Random pinning in a harmonic ABAB chain: the zero-point energy

Atoms of mass 1 (A) and 1/2 (B) on the infinite ABAB chain (sites of two types alternate) have one displacement x each. An A site (1/2 of all) has 2 neighbours, and a B site has 2 neighbours. A bond costs ½K(x_i − x_j)², with K = 1, and each site has a tether 2x². Independently, with probability 3/4, each tether is removed.
Bound the quantum ground-state energy per atom, e, with ħ = 1.

Bounds and ranges, including those in percent, are rounded outwards (lower ends down, upper ends up). Gaps and other percentages come from the printed bounds.

Let ξ = 1 or 0 be the factor on a tether's stiffness, so that ξ_k = ⟨ξᵏ⟩ = 1/4 for every k ≥ 1. With D the force-constant matrix in mass-weighted coordinates, e = ½ tr √D per atom. This is 1.468162 to 1.468163 if every ξ = 1, and 0.771208 to 0.771264 if every ξ = 0. It is jointly concave in the ξ's and, as a trace norm, jointly convex in their square roots. By Jensen's inequality, the uniform crystal with ξ = 1/4 gives e ≤ 1.014, and that with ξ = 1/16 = ⟨√ξ⟩² gives e ≥ 0.848. Raising one ξ lowers D^(−1/2), and with it the slope of e in any other, so e is also concave in the probability. Two pure domains thus give e ≥ 1/4 × 1.468162 + 3/4 × 0.771208 ≥ 0.945.

At most μ₀ = 1 mode per atom can have ω > 0. The moments μ_k = tr Dᵏ per atom are sums over closed walks on the atoms. Staying has the weight (2 + 4ξ)/m on A and (2 + 4ξ)/m on B, and stepping along a bond −K/m. Using one tether j times brings a factor ξ_j:
μ₁ = 3 + 6ξ₁ = 9/2
μ₂ = 14 + 40ξ₁ + 40ξ₂ = 34
μ₃ = 72 + 288ξ₁ + 432ξ₂ + 288ξ₃ = 324
μ₄ = 384 + 1984ξ₁ + 3904ξ₂ + 256ξ₁² + 4352ξ₃ + 2176ξ₄ = 3504

Now 2e sums ω over the modes, and μ_k sums ω²ᵏ. By Hölder's inequality, e ≤ ½√(μ₀μ₁) ≤ 1.0607 and e ≥ ½√(μ₁³/μ₂) ≥ 0.8185. Polynomials that are nonnegative for ω ≥ 0 and have no odd power beyond ω, summed over the modes, do better:
(ω − 1.5)²(ω − 3)²(ω² + 9ω + 24.75) = ω⁶ − 27ω⁴ + 379.6875ω² − 820.125ω + 501.1875 ≥ 0, so 1640.25e ≤ 501.1875μ₀ + 379.6875μ₁ − 27μ₂ + μ₃, or e ≤ 0.9851.
ω(ω − 2)²(ω − 4)²(11ω³ + 132ω² + 556ω + 864) = 11ω⁸ − 456ω⁶ + 6576ω⁴ − 47360ω² + 55296ω ≥ 0, so 110592e ≥ 47360μ₁ − 6576μ₂ + 456μ₃ − 11μ₄, or e ≥ 0.8927.

Such polynomials with n double roots need the moments up to μ_2n, and the best roots are Gauss nodes. The moments are exact, from an expansion in the fluctuations of ξ with the listed number of terms.
n | μ_2n/μ_(2n−1) | terms | e ≥ | e ≤ | gap/upper bound | seconds from n − 1 to n
2 | 10.8 | 20 | 0.910 | 0.984 | 7.5% | 0.003
3 | 12.0 | 44 | 0.9396 | 0.9651 | 2.6% | 0.002
4 | 12.3 | 88 | 0.9491 | 0.9616 | 1.3% | 0.003
5 | 12.4 | 168 | 0.9520 | 0.9603 | 0.86% | 0.003
6 | 12.5 | 310 | 0.9546 | 0.9596 | 0.52% | 0.005
8 | 12.5 | 980 | 0.95685 | 0.95894 | 0.22% | 0.008
10 | 12.5 | 2914 | 0.95777 | 0.95875 | 0.10% | 0.02
12 | 12.5 | 8334 | 0.95811 | 0.95868 | 0.059% | 0.06
14 | 12.5 | 23218 | 0.958345 | 0.958642 | 0.031% | 0.2
16 | 12.5 | 63524 | 0.958440 | 0.958628 | 0.020% | 0.5
In all, 0.958440 ≤ e ≤ 0.958628.

The random mixture lies 1.36% to 1.40% above two pure domains. At other probabilities, with n = 15:
probability | μ₁ | μ₂ | e ≥ | e ≤ | excess over domains
0.1 | 8.4 | 86 | 1.402724 | 1.402725 | 0.303% to 0.305%
0.25 | 7.5 | 74 | 1.303415 | 1.303417 | 0.732% to 0.734%
0.5 | 6 | 54 | 1.134170 | 1.134196 | 1.291% to 1.296%
0.9 | 3.6 | 22 | 0.84777 | 0.84859 | 0.8% to 1.0%